3-state Potts model on the rectangular lattice, with J₁, J₂, J₃, J₄ and J₆

The infinite rectangular lattice consists of the integer points (x, y), with metric R² = x² + 2y². Each site has one of 3 colours s, and H = Σ J δ(sᵢ, sⱼ), counting each pair once, with couplings labelled by symmetry class.

class | R² | example | pairs per site
1 | 1 | (0,0) to (1,0) | 1
2 | 2 | (0,0) to (0,1) | 1
3 | 3 | (0,0) to (1,1) | 2
4 | 4 | (0,0) to (2,0) | 1
6 | 8 | (0,0) to (0,2) | 1

Bound the ground-state energy per site, E₀, for (J₁, J₂, J₃, J₄, J₆) = (−3, −2, 1, 2, 1), (12, 6, 5, 2, 1), (3, −1, −1, −1, 1), (12, 3, 4, 2, −3), (3, −1, 1, 2, 2) and (−12, 8, 3, 11, 7).

With spatial averages P = ⟨δ(sᵢ, sⱼ)⟩, the energy per site is E = J₁P₁ + J₂P₂ + 2J₃P₃ + J₄P₄ + J₆P₆. An inequality that holds in every state of a small cluster can be averaged over all the cluster's symmetry images. That makes it a linear constraint on these moments in any configuration, periodic or not. Below, a, b, c, … are the values on a cluster's sites, in order, and brackets give the classes of their pairs. Each step adds a constraint that the last optimum violates, and minimizes E again. The steps were picked from a wider search, with the final certificate known.

For (−3, −2, 1, 2, 1), E = −3P₁ − 2P₂ + 2P₃ + 2P₄ + P₆. Term by term, E ≥ −5 at the moments (P₁, P₂, P₃, P₄, P₆) = (1, 1, 0, 0, 0).
On the straight row a (0,0), b (1,0), c (2,0) [ab, bc in class 1; ac in 4], weights 1, −1, 1 give ⟨Σ N²⟩ = 3 − 4P₁ + 2P₄ ≥ 1, or L₁ = 1 − 2P₁ + P₄ ≥ 0. Here N is the total weight of the sites of one colour, and 3 integers with a given sum have the least Σ N² when as equal as possible. It was −1 at the last optimum; now linear programming gives E ≥ −7/2 at (1/2, 1, 0, 0, 0).
On the straight row a (0,0), b (0,1), c (0,2) [ab, bc in 2; ac in 6], weights 1, −1, 1 give ⟨Σ N²⟩ = 3 − 4P₂ + 2P₆ ≥ 1, or L₂ = 1 − 2P₂ + P₆ ≥ 0. It was −1; now E ≥ −5/2 at (1/2, 1, 0, 0, 1).
On a (−1,0), b (0,0), c (1,0), d (0,1) [ab, bc in 1; bd in 2; ad, cd in 3; ac in 4], weights 1, −1, 1, 1 give ⟨Σ N²⟩ = 4 − 4P₁ − 2P₂ + 4P₃ + 2P₄ ≥ 1+1, or L₃ = 1 − 2P₁ − P₂ + 2P₃ + P₄ ≥ 0. It was −1; now E ≥ −2 at (1/2, 1/2, 1/4, 0, 0).
The certificate is E + 2 = (1/2)L₁ + (1/2)L₂ + L₃ + (1/2)P₄ + (1/2)P₆, in which no term is negative. From above, a search of periodic cells suggests colour 1 where 3x + 2y ≡ 0, 1, 3, 10 mod 12; colour 2 for 2, 4, 5, 7; otherwise colour 3 (12-site cell). Per cell 6 of 12, 6 of 12, 6 of 24, 0 of 12 and 0 of 12 pairs are alike, which matches the optimum, so E₀ = −2.
Relative to the ordering energy (a uniformly random configuration’s energy minus this one’s), 2, the gap went 150%, 75%, 25%, 0, and dropping one constraint reopens it to 25% (L₁), 25% (L₂) or 25% (L₃). For general couplings the multipliers are (−J₁ − 2J₃)/2 on L₁, (−J₂ − J₃)/2 on L₂, J₃ on L₃, (J₁ + 2J₄)/2 on P₄ and (J₂ + J₃ + 2J₆)/2 on P₆. Varying J₂ alone, the proof holds for −3 ≤ J₂ ≤ −1.

For (12, 6, 5, 2, 1), E = 12P₁ + 6P₂ + 10P₃ + 2P₄ + P₆. With L₁ to L₃, E ≥ 0 at (0, 0, 0, 0, 0).
On the rectangle a (0,0), b (1,0), c (0,1), d (1,1) [ab, cd in 1; ac, bd in 2; ad, bc in 3], unit weights give ⟨Σ N²⟩ = 4 + 4P₁ + 4P₂ + 4P₃ ≥ 4+1+1, or L₄ = −1 + 2P₁ + 2P₂ + 2P₃ ≥ 0. It was −1; now E ≥ 3 at (0, 1/2, 0, 0, 0).
On the sites of L₃, unit weights give ⟨Σ N²⟩ = 4 + 4P₁ + 2P₂ + 4P₃ + 2P₄ ≥ 4+1+1, or L₅ = −1 + 2P₁ + P₂ + 2P₃ + P₄ ≥ 0. It was −1/2; now E ≥ 4 at (0, 1/2, 0, 1/2, 0).
On the rhombus a (0,−1), b (−1,0), c (1,0), d (0,1) [ab, ac, bd, cd in 3; bc in 4; ad in 6], unit weights give ⟨Σ N²⟩ = 4 + 8P₃ + 2P₄ + 2P₆ ≥ 4+1+1, or L₆ = −1 + 4P₃ + P₄ + P₆ ≥ 0. It was −1/2; now E ≥ 13/3 at (0, 1/3, 1/6, 1/3, 0).
On a (0,−1), b (−1,0), c (0,0), d (1,0), e (0,1) [bc, cd in 1; ac, ce in 2; ab, ad, be, de in 3; bd in 4; ae in 6], unit weights give ⟨Σ N²⟩ = 5 + 4P₁ + 4P₂ + 8P₃ + 2P₄ + 2P₆ ≥ 4+4+1, or L₇ = −2 + 2P₁ + 2P₂ + 4P₃ + P₄ + P₆ ≥ 0. It was −1/3; now E ≥ 9/2 at (0, 1/2, 0, 1/2, 1/2).
On a (0,−1), b (−1,0), c (0,0), d (1,0), e (0,1), with [ab] for δ(a, b), add these lines, whose means follow the arrows:
  2([bc] + [cd]) → 4P₁
  [ac] + [ce] → 2P₂
  2([ab] + [ad] + [be] + [de]) → 8P₃
  2[bd] → 2P₄
  [ae] → P₆
Over 3⁵ states the least sum is 3, so L₈ = −3 + 4P₁ + 2P₂ + 8P₃ + 2P₄ + P₆ ≥ 0. It was −1/2; now E ≥ 14/3 at (0, 1/3, 1/6, 1/3, 1/3).
The certificate is E − 14/3 = (5/3)L₄ + (2/3)L₅ + (2/3)L₇ + (1/3)L₈ + (14/3)P₁. Take colour 1 where x + 2y ≡ 0, 2 mod 6; colour 2 for 3, 5; otherwise colour 3 (6-site cell). Per cell 0 of 6, 2 of 6, 2 of 12, 2 of 6 and 2 of 6 pairs are alike, which matches the optimum, so E₀ = 14/3.
Relative to the ordering energy, 31/3 − 14/3 = 17/3, the gap went 82%, 29%, 12%, 5.9%, 2.9%, 0, and dropping one constraint reopens it to 29% (L₄), 2.9% (L₅), 2.9% (L₇) or 2.9% (L₈). For general couplings the multipliers are (J₂ + J₃ − 2J₄ − 2J₆)/3 on L₄, (J₂ − 2J₃ + 4J₄ − 2J₆)/3 on L₅, (J₂ − 2J₃ + J₄ + 4J₆)/3 on L₇, (2J₃ − J₂ − J₄ − J₆)/3 on L₈ and (3J₁ − 2J₂ − 2J₃ − 2J₄ + 4J₆)/3 on P₁. Varying J₆ alone, the proof holds for 1/2 ≤ J₆ ≤ 2. Below 1/2 the structure is beaten by colour 1 where x + 2y ≡ 0 mod 4; colour 2 for 2; otherwise colour 3 (4-site cell), with moments (0, 1/2, 0, 1/2, 1). Above 2 it is beaten by colour 1 where x − y ≡ 0 mod 3; colour 2 for 1; otherwise colour 3 (3-site cell), with moments (0, 0, 1/2, 0, 0).

For (3, −1, −1, −1, 1), E = 3P₁ − P₂ − 2P₃ − P₄ + P₆. With L₁ to L₈, E ≥ −7/2 at (0, 1/2, 1, 1, 0).
On (0,0), (1,1), (0,2) [ab, bc in 3; ac in 6], weights 1, −1, 1 give ⟨Σ N²⟩ = 3 − 4P₃ + 2P₆ ≥ 1, or L₉ = 1 − 2P₃ + P₆ ≥ 0. It was −1; now E ≥ −3 at (0, 1, 1, 1, 1).
On (0,0), (1,0), (0,1) [ab in 1; ac in 2; bc in 3], weights 1, 1, −1 give ⟨Σ N²⟩ = 3 + 2P₁ − 2P₂ − 2P₃ ≥ 1, or L₁₀ = 1 + P₁ − P₂ − P₃ ≥ 0. It was −1; now E ≥ −5/2 at (0, 1/2, 1/2, 1, 0).
The certificate is E + 5/2 = (1/4)L₂ + (3/4)L₉ + (1/2)L₁₀ + (5/2)P₁ + (1 − P₄). Take colour 1 where 2x + y ≡ 0, 1 mod 4; otherwise colour 2 (4-site cell). Per cell 0 of 4, 2 of 4, 4 of 8, 4 of 4 and 0 of 4 pairs are alike, which matches the optimum, so E₀ = −5/2.
Relative to the ordering energy, 5/2, the gap went 40%, 20%, 0, and dropping one constraint reopens it to 20% (L₉) or 20% (L₁₀). Dropping just L₂ costs nothing. As P₃ = 1/2 + (1/4)L₂ − (1/4)L₉ − (1/2)L₁₀ + (1/2)P₁, any configuration within ε of E₀ has 1/2 − ε ≤ P₃ ≤ 1/2 + ε.

For (12, 3, 4, 2, −3), E = 12P₁ + 3P₂ + 8P₃ + 2P₄ − 3P₆. With L₁ to L₁₀, E ≥ −1/2 at (0, 1/2, 0, 1/2, 1).
The certificate is E + 1/2 = (1/2)L₄ + 2L₅ + 7P₁ + 3P₃ + 3(1 − P₆). Take colour 1 where x + 2y ≡ 0 mod 4; colour 2 for 2; otherwise colour 3 (4-site cell). Per cell 0 of 4, 2 of 4, 0 of 8, 2 of 4 and 4 of 4 pairs are alike, which matches the optimum, so E₀ = −1/2.
Relative to the ordering energy, 22/3 + 1/2 = 47/6, dropping one constraint reopens the gap to 6.4% (L₄) or 2.1% (L₅). The simpler choice of colour 1 where x ≡ 0 mod 3; colour 2 for 1; otherwise colour 3 (3-site cell) has moments (0, 1, 0, 0, 1), so the certificate's nonzero term is L₄ = 1, and it lies (1/2)·1 = 1/2 above the lower bound.

For (3, −1, 1, 2, 2), E = 3P₁ − P₂ + 2P₃ + 2P₄ + 2P₆. With L₁ to L₁₀, E ≥ 0 at (0, 1/2, 1/4, 0, 0).
The certificate is E = (1/2)L₂ + (1/2)L₆ + 3P₁ + (3/2)P₄ + P₆. Take colour 1 where 2x − y ≡ 0, 1 mod 6; colour 2 for 4, 5; otherwise colour 3 (6-site cell). Per cell 0 of 6, 3 of 6, 3 of 12, 0 of 6 and 0 of 6 pairs are alike, which matches the optimum, so E₀ = 0.
Relative to the ordering energy, 8/3, dropping one constraint reopens the gap to 9.4% (L₂). Dropping just L₆ costs nothing. As P₂ = 1/2 − (1/2)L₂ + (1/2)P₆, any configuration within ε of E₀ has 1/2 − ε ≤ P₂ ≤ 1/2 + (1/2)ε.

For (−12, 8, 3, 11, 7), E = −12P₁ + 8P₂ + 6P₃ + 11P₄ + 7P₆. With L₁ to L₁₀, E ≥ −9/2 at (1/2, 0, 1/4, 0, 0).
The certificate is E + 9/2 = 6L₁ + (3/2)L₆ + 8P₂ + (7/2)P₄ + (11/2)P₆. Take colour 1 where x − 2y ≡ 0, 1 mod 6; colour 2 for 2, 3; otherwise colour 3 (6-site cell). Per cell 3 of 6, 0 of 6, 3 of 12, 0 of 6 and 0 of 6 pairs are alike, which matches the optimum, so E₀ = −9/2.
Relative to the ordering energy, 20/3 + 9/2 = 67/6, dropping one constraint reopens the gap to 40% (L₁). Dropping just L₆ costs nothing. The simpler choice of colour 1 where y ≡ 0 mod 3; colour 2 for 1; otherwise colour 3 (3-site cell) has moments (1, 0, 0, 1, 0), so the certificate's nonzero term is P₄ = 1, and it lies (7/2)·1 = 7/2 above the lower bound.

The searches whose results were kept took 0.4 s.